Closed-form bounds for a 16-site piece of the square lattice in the Hubbard model

The sites, with one orbital each, lie on a square grid:

 1   2   3
 4   5   6   7   8
 9  10  11  12  13  14
            15  16

The 22 nearest-neighbour bonds are 1–2–3, 4–5–6–7–8, 9–10–11–12–13–14, 15–16, 1–4, 2–5, 3–6, 4–9, 5–10, 6–11, 7–12, 8–13, 12–15 and 13–16. The Hamiltonian is H = −t Σ hᵢⱼ + U Σ nᵢ↑nᵢ↓, where hᵢⱼ = Σσ (c†ᵢσ cⱼσ + h.c.) hops along a bond. Here t = 1 and U = 1, so energies are in units of t.

We bracket E₀, the lowest energy of this finite lattice model with 16 electrons, from the bond graph and its spectrum. Working figures are rounded, while bounds come from interval arithmetic.

Bounds are rounded outwards (lower ones down, upper ones up), and working figures to the nearest. Gaps and percentages come from the printed bounds, and a percentage after “at least” is rounded down.

The graph is bipartite, with the eight sites 1, 3, 5, 7, 9, 11, 13 and 15 on one sublattice and eight on the other, so by Lieb's theorem the ground state has spin 0. Its adjacency matrix A has two zero eigenvalues, and the others are ±x, where y = x² solves y⁷ − 22y⁶ + 172y⁵ − 601y⁴ + 1005y³ − 775y² + 238y − 18 = 0. So x = 3.05507, 2.52403, 1.59889, 1.45583, 1, 0.71444 and 0.33084. Dropping the repulsion gives E₀ ≥ −2Σx ≥ −21.359.

Langer and Mattis's bound splits H − 4 by spin, into two copies of Tσ + 0.25Σsᵢ(nᵢσ − ½), where Tσ is one spin's hopping and sᵢ = 2nᵢ,−σ − 1 = ±1 is conserved. With s the diagonal matrix of those signs, each is at least −½tr√(A² + 0.0625 − 0.25(As + sA)). Changing sign on one sublattice reverses only the last term, so by concavity it can be dropped:
E₀ ≥ 4 − tr√(A² + 0.0625) ≈ 4 − 2(3.0653 + 2.5364 + 1.6183 + 1.4771 + 1.0308 + 0.7569 + 0.4147) − 2×0.25 = −18.2990, and the certified bound is E₀ ≥ −18.300.

Counting closed walks avoids the eigenvalues. From tr A² = 44, Jensen's inequality gives E₀ ≥ 4 − 16√(11/4 + 0.0625) ≥ −22.833. The graph has 22 bonds, 45 two-bond paths, 89 three-bond paths, 21 three-armed stars, seven 4-cycles, 34 tailed 4-cycles and seven 6-cycles, so tr A⁴ = 2×22 + 4×45 + 8×7 = 280 and tr A⁶ = 2×22 + 12×45 + 6×89 + 12×21 + 48×7 + 12×34 + 12×7 = 2198. The Gauss rule with these moments of y = x² has nodes at the roots of 106y² − 952y + 763, 0.8896 and 8.0915, with weights 11.8669 and 4.1331. It can only overestimate √(y + 0.0625), whose fourth derivative is negative, so E₀ ≥ −19.382, which recovers 76% of the 4.533 that Jensen lost.

For upper bounds, let the two spins fill the negative levels of −A with opposite staggered potentials ±Δ. At Δ = 0.1, with ω = √(x² + Δ²), each eigenvalue ±x contributes −x²/ω to the hopping energy and Δ/ω to the total staggered moment.

x | eigenvalues | ω | x²/ω | Δ/ω
3.05507 | 2 | 3.057 | 3.053 | 0.033
2.52403 | 2 | 2.526 | 2.522 | 0.040
1.59889 | 2 | 1.602 | 1.596 | 0.062
1.45583 | 2 | 1.459 | 1.453 | 0.069
1.00000 | 2 | 1.005 | 0.995 | 0.100
0.71444 | 2 | 0.721 | 0.708 | 0.139
0.33084 | 2 | 0.346 | 0.316 | 0.289
0.00000 | 2 | 0.100 | 0.000 | 1.000

The hopping energy is −21.286, and the moment per site is m = 0.2165. Each site's double occupancy is (1 − mᵢ²)/4, and uneven moments only lower the total, so this spin-density wave's repulsion is at most 4(1 − m²) ≈ 3.813, and E₀ ≤ −17.473. A self-consistent unrestricted determinant reaches −17.521, with |n↑ − n↓| = 0.41 (3, 9), 0.40 (5), 0.28 (14), 0.24 (2, 4, 6), 0.23 (8, 10), 0.12 (1), 0.10 (11), 0.09 (16), 0.08 (7, 12), 0.07 (15) and 0.06 (13) on the sites in brackets.

A product of singlets puts the two-electron ground state on 1–2, 3–6, 4–9, 5–10, 7–8, 11–12, 13–14 and 15–16 (0.5 − √4.25 = −1.5616 each). The other 14 bonds average to zero, so E₀ ≤ −12.492.

With the unrestricted determinant, −18.300 ≤ E₀ ≤ −17.521, a gap of 4.4% of that state's binding energy from separate sites. A matrix-product state of bond dimension 200 reaches −17.762, so at least 30% of that gap is on the upper side. Redoing the closed-form constructions at other U gives:

U | E₀ ≥ | ≤ spin-density wave | ≤ product of singlets | gap to the best of these
0.5 | −19.723 | −19.398 | −14.124 | 1.7%
2 | −15.946 | −13.949 | −9.888 | 14%
4 | −12.557 | −9.246 | −6.627 | 36%
8 | −8.587 | −5.219 | −3.777 | 65%
16 | −5.055 | −2.712 | −1.969 | 86%